Ground-state bootstrap of two coupled Kerr oscillators with one-photon driving

Bosonic modes a and b have, with no cut-off on the number of quanta,
  H = a†²a² + a†a + b†²b² + b†b − (b† + b) + 0.5(a†b† + ab).
Bound its lowest eigenvalue E₀ on both sides.

Bounds, including derived ones, are rounded outwards (lower ones down, upper ones up). Widths and growth factors come from the printed numbers, and keep two significant digits.

Means are taken in a ground state, averaged over complex conjugation, so they are real. The equations of motion are
  [a, H] = 2a†a² + a + 0.5b†
  [b, H] = 2b†b² + 0.5a† + b − 1
Stationarity, ⟨[O, H]⟩ = 0, gives
  O = a: 2⟨a†a²⟩ + ⟨a⟩ + 0.5⟨b⟩ = 0
  O = b: 2⟨b†b²⟩ + 0.5⟨a⟩ + ⟨b⟩ − 1 = 0
  O = a²: 4⟨a†a³⟩ + 4⟨a²⟩ + ⟨b†a⟩ = 0
  O = a†b: −2⟨a†b†a²⟩ + 2⟨b†²ab⟩ + 0.5⟨a²⟩ − 0.5⟨b²⟩ − ⟨a⟩ = 0
  O = ab: 2⟨a†a²b⟩ + 2⟨b†ab²⟩ + 0.5⟨a†a⟩ + 2⟨ab⟩ + 0.5⟨b†b⟩ − ⟨a⟩ + 0.5 = 0
No operator lowers the ground energy, so ⟨O†[H, O]⟩ ≥ 0:
  O = a: −2⟨a†²a²⟩ − ⟨a†a⟩ − 0.5⟨ab⟩ ≥ 0
  O = a†: 2⟨a†²a²⟩ + 5⟨a†a⟩ + 0.5⟨ab⟩ + 1 ≥ 0
  O = b: −2⟨b†²b²⟩ − 0.5⟨ab⟩ − ⟨b†b⟩ + ⟨b⟩ ≥ 0
  O = b†: 2⟨b†²b²⟩ + 0.5⟨ab⟩ + 5⟨b†b⟩ − ⟨b⟩ + 1 ≥ 0
  O = a†a: −0.5⟨ab⟩ ≥ 0
  O = a†b: 2⟨a†²b†a²b⟩ − 2⟨a†b†²ab²⟩ − 0.5⟨a†a²b⟩ + 4⟨a†b†ab⟩ + 0.5⟨b†ab²⟩ − 2⟨b†²b²⟩ + ⟨a†ab⟩ − ⟨ab⟩ + ⟨b⟩ ≥ 0

For a short certificate, H equals −1.03 + v†Gv, where the positive pivots of G's Gaussian elimination show that it is a sum of squares:
  v = (a², b†b, b, a, b†, a†, 1), G = [1, 0, 0, 0, 0, 0, −0.031; 0, 1, 0.429, −0.197, −0.429, 0.197, −0.55; 0, 0.429, 0.832, 0.039, 0, 0.215, −0.707; 0, −0.197, 0.039, 0.9321, 0.285, 0.031, 0.194; 0, −0.429, 0, 0.285, 0.268, −0.039, 0.136; 0, 0.197, 0.215, 0.031, −0.039, 0.0679, −0.194; −0.031, −0.55, −0.707, 0.194, 0.136, −0.194, 0.6941], pivots ≈ 1.0, 1.0, 0.65, 0.87, 2.3×10⁻⁴, 4.5×10⁻⁴, 0.012
So E₀ ≥ −1.03.

By themselves, squares O†O with O above degree 2 add nothing, since their leading terms can't cancel. They count in the rows that impose both ⟨O†O⟩ ≥ 0 and ⟨O†[H, O]⟩ ≥ 0. The table has the least and greatest ⟨H⟩ that the constraints allow, for all O up to a degree, from exactly checked semidefinite duals. The width between them is relative to 0.141, the best upper bound's gain over the best coherent state, whose energy is about −0.797.

constraints | free moments | lower | upper | width | seconds
squares only | 37 | −0.93788 | none | — | 0.05
both, degree 2 | 51 | −0.93788 | −0.920 | 0.13 | 0.1
both, degree 3 | 120 | −0.937634072 | −0.9376329 | 8.3×10⁻⁶ | 2
both, degree 4 | 228 | −0.937634041 | −0.937634040 | 7.1×10⁻⁹ | 29

A trial state with 30 oscillator states a mode gives E₀ ≤ −0.937634040. With constraints left out at degree 3, each bound's distance from the opposite end of the best interval, [−0.937634041, −0.937634040], grows by the factor in brackets:

restriction | lower | upper
O above degree 2 only annihilates | −0.93780 (×5200) | −0.93666 (×850)
O above degree 2 has at most one creation operator | −0.9376372 (×99) | −0.93744 (×170)
no O above degree 2 mixes modes | −0.937664 (×940) | −0.93714 (×430)
⟨O†[H, O]⟩ ≥ 0 only to degree 2, stationarity kept | −0.93763448 (×14) | −0.937559 (×66)
⟨O†O⟩ only to degree 2 | −0.93783 (×6100) | −0.93713 (×440)

With ⟨H⟩ at most the trial state's energy, the constraints bound other means, beside uncertified values.

mean of | certified at degree 3 | an optimum with squares only
a†a | [0.11149, 0.11150] | 0.11
b†b | [0.49862, 0.49863] | 0.50
a†²a² | [0.005063, 0.005065] | 0.0049
a† + a | [−0.58707, −0.58706] | −0.59
a†² + a² | [0.07916, 0.07917] | 0.079
a†b + b†a | [−0.33242, −0.33241] | −0.33
a†b† + ab | [−0.68902, −0.68901] | −0.69
a†b†ab | [0.11911, 0.11912] | 0.12

The best coherent state, rounded to a = −0.3 and b = 0.6, gives E₀ ≤ −0.792. On the Fock states |0, 0⟩, |0, 1⟩, |0, 2⟩, |1, 1⟩, |1, 2⟩,
  H = [0, −1, 0, 0.5, 0; −1, 1, −√2, 0, 0.5√2; 0, −√2, 4, 0, 0; 0.5, 0, 0, 2, −√2; 0, 0.5√2, 0, −√2, 5],
and the vector (1, 0.75, 0.22, −0.25, −0.15) gives E₀ ≤ −0.877. The ratio ⟨a†²a²⟩/⟨a†a⟩² is in [0.4072, 0.4075], so the number distribution is narrower than Poisson's. The variance of a + a† is in [0.9574, 0.9576], below the vacuum's 1. The covariance of a†a and b†b is positive, in [0.06351, 0.06353].